The 1sσ level of NeF¹⁸⁺ at R = 0.2 bohr

An electron in ℝ³ has H = −½Δ − 10/r_A − 9/r_B in atomic units, with A and B fixed 0.2 apart. In ξ = (r_A+r_B)/0.2 and η = (r_B−r_A)/0.2, 1sσ has axial angular momentum m = 0, no node in ξ and no node in η. We enclose the 1sσ eigenvalue E.

Bounds are rounded outwards (lower ones down, upper ones up). Gaps and percentages come from the printed numbers, unless stated otherwise.

At R = 0 the level is the 1s state of charge 19, at −361/2. At large R, 1sσ becomes A's n = 1 parabolic state with n₁ = 0, n₂ = 0, at −50.

With E = −50p², 2r_Ar_B(H−E) splits into
X = −∂(ξ²−1)∂ + p²(ξ²−1) − 3.8ξ on ξ > 1 and Y = −∂(1−η²)∂ + p²(1−η²) − 0.2η on |η| < 1.
Let α be X's lowest eigenvalue, and β Y's lowest. Both grow with p, and they cancel at the p of 1sσ. So any p and λ with α ≥ λ ≥ −β prove E ≥ −50p², and the reverse inequalities prove the reverse.

For a lower bound take p = 1.435 and λ = −1.28, and put ν = 3.8/2p = 380/287 and x = 2.87(ξ−1). Expand in Laguerre functions, f = e^(−x/2) Σ cₖLₖ(x). X is the diagonal 5.74(k+1/2) − ν(ν−1) − 3.8, plus D†D with D = x d/dx + x/2 − 93/287. D†D is a sum of squares that link neighbouring k. Dropping the squares that reach k ≥ 2 can only lower X + 1.28. It leaves a diagonal tail ≥ 11.4 and this form, exact in the proof and rounded here:
−0.07904c₀² + 5.661c₁² + (0.3240c₀ + c₁)².
Gaussian elimination, here and below on the exact form, gives the pivots 0.0260 (c₀), 2.62 (c₁). Each negative one counts an eigenvalue under λ, and with no negative pivot, α ≥ −1.28.

On series Σ (2l+1)uₗPₗ(η) of Legendre polynomials, Y − 1.28 has the form Σ [(2l+1)(l²+l−1.48)uₗ² + 0.2(l+1)(uₗ−uₗ₊₁)² + 2.059225(l+1)(l+2)(uₗ−uₗ₊₂)²/(2l+3)]. Dropping the squares that reach l ≥ 4 leaves a tail ≥ 18.52 and this symmetric 4×4 band matrix:
l | diagonal | to l+1 | to l+2 | pivot
0 | 0.09282 | −0.2 | −1.373 | 0.0928
1 | 4.631 | −0.4 | −2.471 | 4.20
2 | 24.97 | −0.6 | – | 1.98
3 | 76.71 | – | – | 71.9
With no negative pivot, β ≥ 1.28 and E ≥ −50(1.435)² ≥ −103.0.

For an upper bound keep every square, but set the coefficients with k ≥ 2 or l ≥ 4 to zero, which can only raise α and β. At p = 1.425, λ = −1.29 and ν = 4/3, X + 1.29 gives
−0.1044c₀² + 5.596c₁² + (0.3333c₀ + c₁)² + (−0.6667c₁)²,
which is about −0.49 at (c₀, c₁) = (13, −1), so α < −1.29. Y − 1.29 gives Σ [(2l+1)(l²+l−1.49)uₗ² + 0.2(l+1)(uₗ−uₗ₊₁)² + 2.030625(l+1)(l+2)(uₗ−uₗ₊₂)²/(2l+3)], which is about −0.12 at (u₀, u₁, u₂, u₃) = (15, 1, 1, 0). So β < 1.29 and E < −101.5.

Keeping N Laguerre and L Legendre terms, and tuning p, gives these bounds on E. The spreads are the distances between the two bounds on α, and on β, at the true p.
N | L | α spread | β spread | lower | upper | gap/(−E) | time
0 | 0 | – | – | −197 | none | – | 5 ms
2 | 2 | 0.001 | 1 | −182 | −100 | 80% | 6 ms
2 | 4 | 0.001 | 0.009 | −102.47 | −102.14 | 0.32% | 6 ms
3 | 6 | 4×10⁻⁵ | 5×10⁻⁶ | −102.1605 | −102.1590 | 0.0015% | 6 ms
4 | 8 | 3×10⁻⁶ | 8×10⁻¹⁰ | −102.159468 | −102.159383 | 8.3×10⁻⁵% | 7 ms
5 | 8 | 3×10⁻⁷ | 8×10⁻¹⁰ | −102.1594129 | −102.1594046 | 8.1×10⁻⁶% | 7 ms
The first row, with no squares, solves 2p + 1.9/p − 3.61/p² = 4. With long cuts but one whole group of squares omitted, the bound is −182 without p²(1−η²) (78% too low), −108.0 without 0.2(1−η) (5.7% too low) and −104.8 without D†D (2.6% too low).

Uncertified, the eigenfunctions of X and Y for 1sσ have ⟨ξ⟩ = 1.384, ⟨ξ²⟩ = 2.060, ⟨η⟩ = 0.106 and ⟨η²⟩ = 0.402. So ⟨1/r_A⟩ = 10(1.384 + 0.106)/(2.060 − 0.402) = 8.99, ⟨1/r_B⟩ = 10(1.384 − 0.106)/(2.060 − 0.402) = 7.71. Their unrounded values give ⟨−½Δ⟩ = 57.1 and, by the virial theorem, dE/dR = 226.

Stretching NeF¹⁸⁺ in 1sσ, cuts that reach a gap of 0.01% before rounding give:
R | p | N | L | E
0.1 | 0.82 | 3 | 5 | [−133.37, −133.35]
0.2 | 1.4 | 3 | 5 | [−102.17, −102.15]
0.3 | 2.0 | 3 | 6 | [−84.884, −84.880]
0.5 | 2.9 | 2 | 7 | [−68.805, −68.798]
0.8 | 4.4 | 2 | 9 | [−61.305, −61.303]
1.5 | 7.9 | 2 | 11 | [−56.006, −56.003]